An exciton in a square quantum well in a magnetic field

An electron and a hole with m_h/m_e = 3 lie between hard walls at z = 0 and 0.75. With p their relative momentum in the plane and r their distance, H = ½(p + A)² − 0.375∂²/∂z_e² − 0.125∂²/∂z_h² − 1/r, and A = 2.5(−y, x), in effective atomic units. In the continuum, enclose E, the lowest level with L_z = 0 that is even about the midplane, measured from (8/9)π² + 2.5.

Bounds are rounded outwards (lower ones down, upper ones up), with the costs Δ rounded down, and θ and the lowest K up. Percentages come from the printed bounds, and the one after “at most” is rounded up.

With ρ the distance in the plane, 1/r ≤ 1/ρ, and dropping the diamagnetic term gives the two-dimensional level n = 1/2, E ≥ −2 − 2.5, the last term being B(L_z − 1)/2.

Subband n is sin(nπz/0.75). The next six pairs of electron and hole subbands of even parity, (1, 3), (2, 2), (1, 5), (2, 4), (3, 1) and (3, 3), cost 2, 3, 6, 6, 6 and 8 times (8/9)π² more than the lowest, or at least Δ = 17.5, 26.3, 52.6, 52.6, 52.6 and 70.1. Hydrogen's ground state and the diamagnetic inequality give ⟨1/r⟩ ≤ √(2⟨K⟩) for the whole kinetic energy K. The ratio of that bound to K's excess over the threshold falls as K grows. So in the higher subbands it is greatest at their lowest K, about 28.9, where it's √57.8/17.5 ≤ θ = 0.44. So 0.56Δ is left after the attraction. Let V(ρ) be the elements of 1/r from the lowest subband, with V₁ the diagonal one. Keeping that subband alone, the planar well of depth V₁ bounds E from above. Completing a square with each higher subband's remaining cost gives the deeper well W = V₁ + ΣV²/(0.56Δ), which bounds it from below. The table shows three of the V. Its W sums five, unrounded, and charges the rest of the variance to the sixth Δ.
ρ | 1/ρ | V₁ | V to (1, 3) | V to (2, 2) | V to (1, 5) | variance of 1/r | W | 0.86/ρ − 0.21 + 3.125ρ²
0.03 | 33.3 | 10.7 | −2.2 | 4.3 | −0.046 | 73 | 13.8 | 28.5
0.04 | 25.0 | 9.57 | −1.9 | 3.6 | −0.045 | 44 | 11.5 | 21.3
0.07 | 14.3 | 7.46 | −1.2 | 2.3 | −0.043 | 14 | 8.17 | 12.1
0.1 | 10.0 | 6.19 | −0.87 | 1.6 | −0.039 | 5.9 | 6.51 | 8.42
0.2 | 5.00 | 3.97 | −0.35 | 0.64 | −0.027 | 0.75 | 4.02 | 4.22
0.3 | 3.33 | 2.92 | −0.17 | 0.31 | −0.018 | 0.16 | 2.93 | 2.94
0.5 | 2.00 | 1.88 | −0.057 | 0.10 | −0.0078 | 0.017 | 1.88 | 2.29
0.8 | 1.25 | 1.22 | −0.017 | 0.030 | −0.0028 | 0.0015 | 1.22 | 2.87
1 | 1.00 | 0.983 | −0.0095 | 0.016 | −0.0016 | 4.5e-4 | 0.983 | 3.78
The last column is proved to exceed W, so E ≥ −2.5 + 0.21 − 0.86²/(2·0.5²) ≥ −3.77. The mean squared separation along z is 0.5625·(1/6 − 1/π²) ≈ 0.0368, so far out V₁ ≈ 1/ρ − 0.0184/ρ³.

Fine staircases put V₁'s level between −2.462 and −2.451, so E ≤ −2.451. All the V² add up to the variance of 1/r in the lowest subband, so W's sum can stop after a few terms, with the remainder charged to the next Δ:
terms | next Δ | lower | gap/binding | seconds
0 | 17.5 | −2.698 | 10% | 0.5
1 | 26.3 | −2.620 | 6.9% | 0.5
2 | 52.6 | −2.567 | 4.7% | 0.5
3 | 52.6 | −2.567 | 4.7% | 0.5
5 | 70.1 | −2.557 | 4.3% | 0.4
So one subband misses at most 4.4% of the binding energy, which is taken at the upper bound. The staircases' own error is 10% of the last gap.

The one-subband state has ⟨ρ⟩ ≈ 0.456 and ⟨V₁⟩ ≈ 2.69, and ⟨V²⟩/Δ is 0.16/17.5 ≈ 0.0091 for (1, 3), 0.56/26.3 ≈ 0.021 for (2, 2), 3.4e-4/52.6 ≈ 6.5e-6 for (1, 5), 0.058/52.6 ≈ 0.0011 for (2, 4) and 0.16/52.6 ≈ 0.0030 for (3, 1) (uncertified).

Scaling the width, with each E measured from its own subband:
width | θ | lower | upper | gap/binding
0.225 | 0.13 | −3.1253 | −3.1126 | 0.41%
0.45 | 0.26 | −2.8039 | −2.7663 | 1.4%
0.6 | 0.35 | −2.6592 | −2.5946 | 2.5%
0.75 | 0.44 | −2.557 | −2.451 | 4.3%
0.9 | 0.54 | −2.499 | −2.329 | 7.3%